Stability against breakup of K⁺ μ⁺ μ⁻ μ⁻

Four point charges move in continuous three-dimensional space, with H = Σ pᵢ²/2mᵢ + Σᵢ<ⱼ qᵢqⱼ/rᵢⱼ and ħ = 1. Particles 1 to 4 are K⁺, μ⁺, μ⁻, μ⁻, with charges +1, +1, −1, −1 and masses 4.672, 1, 1, 1 in muon masses, so that energies are in muonic hartree. Only Coulomb forces act, and nothing decays. E is the bottom of the spectrum, at zero total momentum, with identical particles symmetric in space. Labels such as 13 name groups of particles. Is there a bound state, and by how much?

All bounds are rounded outwards (lower ones down, upper ones up), with T and the required −V rounded up. Percentages come from the printed numbers and, except the first trial function's, are rounded down.

By the HVZ theorem the continuum starts at the lowest breakup into two fragments. A trial energy proves binding only against lower bounds on those. A fragment with no attraction counts as 0, and a pair with attraction −g/r and ν = 1/mᵢ + 1/mⱼ has −g²/(2ν). Triples are bounded below by a verified local energy (Barta) or by their pairs. Upper bounds come from Gaussians or from their own breakups. Rounded outwards:
13 (K⁺ μ⁻), 14: g = 1, ν = 1/4.672 + 1, energy [−0.41185, −0.41184]
23 (μ⁺ μ⁻), 24: g = 1, ν = 2, energy −0.25
123 (K⁺ μ⁺ μ⁻), 124: [−0.41258, −0.41184], not shown to be below its pair 13
134 (K⁺ μ⁻ μ⁻): [−0.43386, −0.43132], at least 4.7% below its pair 13
234 (μ⁺ μ⁻ μ⁻): [−0.26380, −0.26200], at least 4.8% below its pair 23

The breakups, up to symmetry, are:
fragments | their charges | energy
13 + 24 | 0, 0 | [−0.66185, −0.66184]
134 + 2 | −1, +1 | [−0.43386, −0.43132]
123 + 4 | +1, −1 | [−0.41258, −0.41184]
234 + 1 | −1, +1 | [−0.26380, −0.26200]
12 + 34 | +2, −2 | 0
The lowest is 13 + 24.

A first trial function is exp(−Σ aᵢⱼrᵢⱼ²), with a₁₃ = a₁₄ = 0.086, a₂₃ = a₂₄ = 0.029 and the rest zero. Its kinetic energy is (3/2)Σaν ≈ (3/2)(2 × 0.086 × 1.214 + 2 × 0.029 × 2) ≈ 0.487. Each ⟨1/r⟩ is √(8/(πΩ)), where Ω is the pair's resistance in a network of conductances aᵢⱼ: Ω₁₂ = 23.06, Ω₁₃ = Ω₁₄ = 10.16, Ω₂₃ = Ω₂₄ = 21.59, Ω₃₄ = 17.39. The potential energy is 0.3323 − 2 × 0.5006 − 2 × 0.3434 + 0.3827 ≈ −0.973. The total, about −0.486, is 27% short of −0.66185.

Sums of such Gaussians, symmetrized and with every aᵢⱼ locally optimized as a random search adds terms, under a growing cap on their widths, give in ball arithmetic the upper bounds U. Margins are relative, and rounded down.
Gaussians | U | margin below −0.66185 | seconds
1 | −0.565 | −14.7% | 0.02
3 | −0.647 | −2.25% | 0.07
8 | −0.675 | 1.98% | 0.3
20 | −0.68575 | 3.61% | 0.9
60 | −0.68784 | 3.92% | 2.6
200 | −0.68801 | 3.95% | 13

U first passes −0.66185 with eight Gaussians. The system is bound, by at least 0.0261. A separate splitting of H into triples gives E ≥ −0.7830, so the binding energy is at most 0.122.

In the last trial state (⟨1/r⟩ is rounded so as to raise the energy, and ⟨r⟩ is uncertified):
pairs | qᵢqⱼ | ⟨1/r⟩ | ⟨r⟩ | ⟨r⟩ of the pair alone
12 | +1 | 0.29869 | 4.34 | –
13, 14 | −1 | 0.59202 | 2.90 | 1.82
23, 24 | −1 | 0.39823 | 3.80 | 3.00
34 | +1 | 0.30579 | 4.36 | –
Its potential energy is thus V ≤ −1.3760, and its kinetic energy is found to be T ≤ 0.37544/m₁ + 0.13249/m₂ + 0.23759/m₃ + 0.23759/m₄. For other masses the same state, best dilated, gives E ≤ −V²/(4T). That proves binding if it's below each breakup whose fragments don't have opposite charges, since a 1/r tail binds any that do. For example:
change | T | E ≤ | those breakups ≥ | verdict
m₁ × 0.8 | 0.70812 | −0.6684 | −0.6445 (13 + 24) | bound
m₁ × 1.25 | 0.67196 | −0.7044 | −0.6770 (13 + 24) | bound
m₂ × 0.8 | 0.72116 | −0.6563 | −0.6341 (13 + 24) | bound
m₂ × 1.25 | 0.66154 | −0.7155 | −0.6897 (13 + 24) | bound
m₃ × 0.8 | 0.74743 | −0.6332 | −0.6341 (14 + 23) | undecided
m₃ × 1.25 | 0.64052 | −0.7389 | −0.7431 (13 + 24) | undecided
m₃ and m₄ × 0.8 | 0.80683 | −0.5866 | −0.5638 (13 + 24) | bound
m₃ and m₄ × 1.25 | 0.59300 | −0.7982 | −0.7709 (13 + 24) | bound
At the original masses it's enough that −V ≥ 1.3497 > √(4 × 0.68803 × 0.66185). The repulsions add up to at most 0.6045 and can only raise thresholds, so they could all be 4.3% stronger.

Suppose that only one level of the trial state's symmetry lay below ρ = −0.66185, which isn't proved. With the state's variance of 0.00925 and ρ − U ≥ 0.0261, Temple's inequality would give E ≥ −0.6880185 − 0.00925/0.0261 ≥ −1.043, no better than −0.7830. A further calculation, which weights the residual by the inverse kinetic energy (Lehmann and Goerisch), would give −0.688439. Without the hypothesis, this shows only that some level lies between that value and ρ.